Temple and Lehmann bounds for a potential that changes its power in two dimensions, |m| = 1

In the continuum in two dimensions, H = −∇² + V(r) (ħ = 1, mass ½), with V(r) = 4√(1 + r⁴). Bound the lowest level E with |m| = 1, using N-term polynomials in r times r^(3/2) e^(−2r) or in r² times r^(3/2) e^(−0.9r²) as reduced radial functions. Errors are relative to the kinetic energy.

Bounds are rounded outwards (lower ones down, upper ones up), and Temple's parameter ρ is rounded down. Errors and the gap come from the printed numbers.

Temple's bound, E ≥ ⟨H⟩ − σ²/(ρ − ⟨H⟩) with σ² = ⟨H²⟩ − ⟨H⟩², follows from (H − E)(H − ρ) ≥ 0. It needs a ρ above ⟨H⟩ and no higher than the rest of this sector's spectrum. Interval arithmetic shows V ≥ 1.722 + 3.61r². That harmonic potential, a constant plus b²r² with b = 1.9, adds b(4n + 4) to that constant for n nodes. It therefore has its second level at 1.722 + 1.9·8 ≈ 16.922, so take ρ = 16.9. For reference, node counting gives 9.87828961 < E < 9.87828962, with a kinetic energy near 3.54. The tables give the N-term Ritz upper bound, that state's variance and Temple bound, and Lehmann's lower bound. Brackets give errors from the middle of the node count's interval.

For u = r^(3/2) e^(−2r), Hu/u = 6/r − 4 + 4√(1 + r⁴). ⟨1/r⟩ = 4/3 ≈ 1.333333 and ⟨√(1 + r⁴)⟩ ≈ 1.733640, so ⟨H⟩ ≈ 10.9346. The square is 36/r² − 48/r + 32 + 16r⁴ + 48√(1 + r⁴)/r − 32√(1 + r⁴), so ⟨H²⟩ ≈ 96.000 − 64.000 + 32.000 + 52.500 + 87.653 − 55.476 ≈ 148.677 and σ² ≈ 29.11. Temple subtracts 29.11/5.965 ≈ 4.880.
With u normalized and ru added, the matrices of 1, H and H² are S ≈ [[1, 1], [1, 1.25]], H ≈ [[10.9346, 10.9848], [10.9848, 16.5427]] and G ≈ [[148.677, 138.161], [138.161, 285.997]]. From the unrounded entries, Ritz's equation is λ² − 32.9654λ + 240.887 ≈ 0. Lehmann's bound, the best Temple bound in the span, is the root below ρ of det(G − ρH − λ(H − ρS)), here λ² − 56.7712λ + 324.847 ≈ 0.
N | Ritz | its σ² | its Temple bound | Lehmann
1 | 10.94 (30%) | 29.1 | 6.05 (108%) | 6.05 (108%)
2 | 10.94 (30%) | 29.55 | 5.98 (110%) | 6.45 (97%)
3 | 10.18 (8.5%) | 9.31 | 8.79 (31%) | 9.26 (17%)
4 | 9.969 (2.6%) | 6.233 | 9.06 (23%) | 9.58 (8.4%)
6 | 9.915 (1.0%) | 2.47 | 9.56 (9.0%) | 9.76 (3.3%)
8 | 9.8855 (0.20%) | 1.02 | 9.74 (3.9%) | 9.837 (1.2%)
At N = 8 (1.2 s), the Ritz state's innermost 1% of probability carries 75% of σ², and its outermost 1% carries 9%.

For u = r^(3/2) e^(−0.9r²), Hu/u = 7.2 − 3.24r² + 4√(1 + r⁴). ⟨r²⟩ = 10/9 ≈ 1.11111 and ⟨√(1 + r⁴)⟩ ≈ 1.57189, so ⟨H⟩ ≈ 9.887564. The square is 67.84 − 46.656r² + 26.4976r⁴ + 57.6√(1 + r⁴) − 25.92r²√(1 + r⁴), so ⟨H²⟩ ≈ 67.84000 − 51.84000 + 49.06963 + 90.54092 − 57.70800 ≈ 97.90255 and σ² ≈ 0.1386. Temple subtracts 0.1386/7.012 ≈ 0.01977.
Adding r²u gives S ≈ [[1, 1.11111], [1.11111, 1.85185]], H ≈ [[9.88756, 10.9056], [10.9056, 22.8213]] and G ≈ [[97.9026, 106.599], [106.599, 304.947]]. From the unrounded entries, Ritz's equation is λ² − 27.37318λ + 172.8797 ≈ 0. Lehmann's is λ² − 27.87452λ + 177.6868 ≈ 0.
N | Ritz | its σ² | its Temple bound | Lehmann
1 | 9.8876 (0.26%) | 0.139 | 9.867 (0.32%) | 9.867 (0.32%)
2 | 9.8862 (0.22%) | 0.129 | 9.867 (0.32%) | 9.867 (0.32%)
3 | 9.87961 (0.037%) | 0.0312 | 9.8751 (0.090%) | 9.8753 (0.084%)
4 | 9.87849 (0.0057%) | 0.00611 | 9.87761 (0.019%) | 9.87763 (0.019%)
6 | 9.8782939 (0.00012%) | 0.000196 | 9.878265 (0.00070%) | 9.878266 (0.00067%)
8 | 9.878289696 (2.3×10⁻⁶%) | 6.11×10⁻⁶ | 9.87828882 (0.000022%) | 9.87828882 (0.000022%)
At N = 8 (1.0 s), the Ritz state's innermost 1% of probability carries 19% of σ², and its outermost 1% carries 27%. The node count's ρ = 17.46 would take Lehmann's bound to 9.87828889 (0.000020%).

With ρ = 16.9, the tables give at best 9.87828882 ≤ E ≤ 9.878289696, a gap of 0.000025%.